The spin of six strongly repelling electrons on a seven-site cluster with 12 bonds

The seven sites have one orbital each, and the 12 bonds are 1–2–…–7, 1–7, 2–5, 3–6, 3–7, 4–7 and 5–7. The Hamiltonian is H = −t Σ hᵢⱼ + U Σ nᵢ↑nᵢ↓, where hᵢⱼ = Σσ (c†ᵢσ cⱼσ + h.c.) hops along a bond. Here t = −1, so energies are in units of |t|.

This finite Hubbard model holds six electrons, and E(S) is its lowest energy with total spin S. Which spin does the ground state have at large U, and from which U on can that be proved?

Each U that suffices for the proof is rounded up, as are bounds marked ≤, and any U up to which a trial state wins is rounded down. Ratios and percentages come from the printed numbers.

The one-electron levels are −2.63669, −1.80148, 0 (three times), 0.81305 and 3.62512. The fully polarized state fills the lowest six, for an energy of −3.6251 at any U. There is one hole, and the product of the matrix elements −t is positive around every loop, so Nagaoka's theorem puts that state among the lowest at U = ∞. Let T be the hopping, P project on states with no doubly occupied site, and Q = 1 − P. At U = ∞ only PTP is left.

S | multiplets in P | in Q | lowest of T | lowest of PTP
0 | 35 | 455 | −8.8763 | −2.9600
1 | 63 | 525 | −8.8763 | −3.4115
2 | 35 | 105 | −7.0749 | −3.5497
3 | 7 | 0 | −3.6251 | −3.6251

The septet wins at U = ∞, and since that state feels no repulsion, its energy E* ≈ −3.6251 is an upper bound at every U. For another spin, let γ be the height of PTP above E*, and κ the depth of T below E*, so that Q(H − E*)Q ≥ U − κ. With B = QTP, the Schur complement shows that this spin lies above E* once U > κ + ‖B(PTP − E*)⁻¹B†‖, and more crudely once U > κ + ‖B‖²/γ. For S = 2 the crude value is about 3.4498 + 16.54/0.0754. Keeping all of QHQ gives the exact U at which the spin passes E*. Each value is rounded up and verified (0.3 s in all), and covers every larger U.

S | κ | γ | ‖B‖² | U that suffices: crude | with the resolvent | with all of QHQ
0 | 5.2512 | 0.6651 | 25.41 | 43.5 | 24.5 | 17.8
1 | 5.2512 | 0.2136 | 23.04 | 114 | 41 | 34.7
2 | 3.4498 | 0.0754 | 16.54 | 223 | 60.2 | 55.8

So the ground state is a septet for every U ≥ 55.8. The crude test asks for 4.0 times that, and the resolvent for 1.08 times. Trial states show where full polarization fails. Moving the top electron to the lowest orbital with its spin reversed gains 3.4497, and costs U times the double occupancy Σ⟨nᵢ↑⟩⟨nᵢ↓⟩ = 0.5322×0.0821 + 0.5263×0.2282 + 2×0.8187×0.2367 + 2×0.7790×0.0696 + 0.7462×0.0771 ≈ 0.717. A Gutzwiller factor g on the doubly occupied amplitudes trades one for the other.

g | ⟨T⟩ − E* ≤ | double occupancy ≤ | beats E* for U <
1 | −3.4497 | 0.71734 | 4.80
0.7 | −3.2678 | 0.55427 | 5.89
0.5 | −2.7562 | 0.38817 | 7.10
0.3 | −1.6412 | 0.18593 | 8.82
0.2 | −0.8154 | 0.09216 | 8.84
0.1 | 0.1318 | 0.02475 | never

The best state with one reversed spin beats E* up to U = 55.7. The threshold for full polarization therefore lies between 55.7 and 55.8. The table's best Gutzwiller state gets to 16% of the latter. Uncertified values of E(S) − E*, for the spins that depend on U, are:

U | S = 0 | S = 1 | S = 2
2 | −3.387 | −3.334 | −2.210
5 | −1.752 | −1.670 | −1.142
10 | −0.556 | −0.648 | −0.505
20 | 0.076 | −0.171 | −0.171
50 | 0.434 | 0.068 | −0.009
100 | 0.554 | 0.142 | 0.034
200 | 0.615 | 0.178 | 0.055

Other electron numbers N < 7 go the same way.

N | E* | other S | κ | γ | ‖B‖² | U with the resolvent | with all of QHQ
2 | −4.4382 (S = 1) | 0 | 0.8352 | 0.1340 | 15.15 | 31.5 | 26.2
3 | −5.5911 (S = 1/2) | 3/2 | −1.1529 | 1.1529 | 0.00 | 0 | 0
4 | −5.7779 (S = 0) | 1 | 1.2970 | 0.4746 | 18.07 | 16.3 | 11.5
4 | the same | 2 | −1.3397 | 1.3397 | 0.00 | 0 | 0
5 | −4.7631 (S = 3/2) | 1/2 | 4.1132 | 0.0436 | 22.43 | 200 | 194
5 | the same | 5/2 | −0.3249 | 0.3249 | 0.00 | 0 | 0